Bazley's bounds for two particles in a three-dimensional trap, with softened dipolar repulsion

Two particles in ℝ³ have H = ½(p₁² + p₂² + r₁² + r₂²) + V in oscillator units, with V = 50/(1 + r³) at distance r. E is the lowest level with relative angular momentum 4 (as for bosons) and an unexcited centre of mass.

Bounds are rounded outwards (lower ones down, upper ones up). Gaps come from the printed numbers.

Write the state as f(r) times the free r⁴ exp(−r²/4). On f, H = 7 + K + V, and means ⟨…⟩ have the weight r¹⁰ exp(−r²/2). Here Krᵏ = k rᵏ − k(k + 9) rᵏ⁻², so Kr² = −22 + 2r² and Kr⁴ = −52r² + 4r⁴. ⟨Krᵏ⟩ = 0 and ⟨r⟩ = μ = (256/63)√(2/π) ≈ 3.242198 give ⟨r²⟩ = 11, ⟨r³⟩ = 12μ, ⟨r⁴⟩ = 143, ⟨r⁵⟩ = 168μ, ⟨r⁶⟩ = 2145, ⟨r⁷⟩ = 2688μ, ⟨r⁸⟩ = 36465, ⟨r⁹⟩ = 48384μ and ⟨r¹¹⟩ = 967680μ.

K has eigenfunctions f₀ = 1, f₁ = 1 − (1/11)r² and f₂ = 1 − (2/11)r² + (1/143)r⁴, at 0, 2 and 4, and ⟨f₁²⟩ = ⟨1 − (2/11)r² + (1/121)r⁴⟩ = 1 − 2 + 13/11 = 2/11 and ⟨f₂²⟩ = ⟨1 − (4/11)r² + (74/1573)r⁴ − (4/1573)r⁶ + (1/20449)r⁸⟩ = 1 − 4 + 74/11 − 60/11 + 255/143 = 8/143. If P projects on the first n, Schwarz's inequality gives Bazley's V ≥ P(PV⁻¹P)⁻¹P. K plus this smaller operator is an n × n matrix with all other levels untouched, so its levels are lower bounds. V⁻¹ = (1 + r³)/50 needs
⟨f₀|1 + r³|f₀⟩ = ⟨1 + r³⟩ = 1 + 12μ
⟨f₀|1 + r³|f₁⟩ = ⟨1 − (1/11)r² + r³ − (1/11)r⁵⟩ = 1 − 1 + 12μ − (168/11)μ = −(36/11)μ
⟨f₁|1 + r³|f₁⟩ = ⟨1 − (2/11)r² + r³ + (1/121)r⁴ − (2/11)r⁵ + (1/121)r⁷⟩ = 2/11 + (444/121)μ
⟨f₀|1 + r³|f₂⟩ = ⟨1 − (2/11)r² + r³ + (1/143)r⁴ − (2/11)r⁵ + (1/143)r⁷⟩ = (36/143)μ
⟨f₁|1 + r³|f₂⟩ = ⟨1 − (3/11)r² + r³ + (37/1573)r⁴ − (3/11)r⁵ − (1/1573)r⁶ + (37/1573)r⁷ − (1/1573)r⁹⟩ = −(2124/1573)μ
⟨f₂|1 + r³|f₂⟩ = ⟨1 − (4/11)r² + r³ + (74/1573)r⁴ − (4/11)r⁵ − (4/1573)r⁶ + (74/1573)r⁷ + (1/20449)r⁸ − (4/1573)r⁹ + (1/20449)r¹¹⟩ = 8/143 + (33708/20449)μ.
Normalized, V⁻¹ ≈ [[0.7981, −0.4977, 0.06902], [−0.4977, 1.329, −0.8682], [0.06902, −0.8682, 1.931]], which is inverted before rounding.
n = 1 gives the level 50/(1 + 12μ) ≈ 1.253 < 2, so E − 7 ≥ 1.252.
For n = 2, inverting and adding K gives [[1.635, 0.612], [0.612, 2.982]], with lowest eigenvalue 2.3085 − √(0.6735² + 0.612²) ≈ 1.398 < 4, so E − 7 ≥ 1.398.
For n = 3, inverting and adding K gives [[1.7744, 0.8825, 0.3334], [0.8825, 3.5047, 0.6451], [0.3334, 0.6451, 4.7961]], with lowest eigenvalue 1.403 < 6, so E − 7 ≥ 1.402.

Rayleigh–Ritz in the same functions gives upper bounds. Here are the bounds on E − 7, with gaps relative to V's shift of this level, about 1.40.
n | lower | upper | gap
1 | 1.252 | 1.892 | 46%
2 | 1.3980 | 1.4046 | 0.47%
4 | 1.402892 | 1.402965 | 0.0052%
8 | 1.402917 | 1.402939 | 0.0016%
16 | 1.40293299 | 1.40293341 | 3.0×10⁻⁵%
32 | 1.40293335942 | 1.40293335957 | 1.1×10⁻⁸%
Altogether 8.40293335942 ≤ E ≤ 8.40293335957.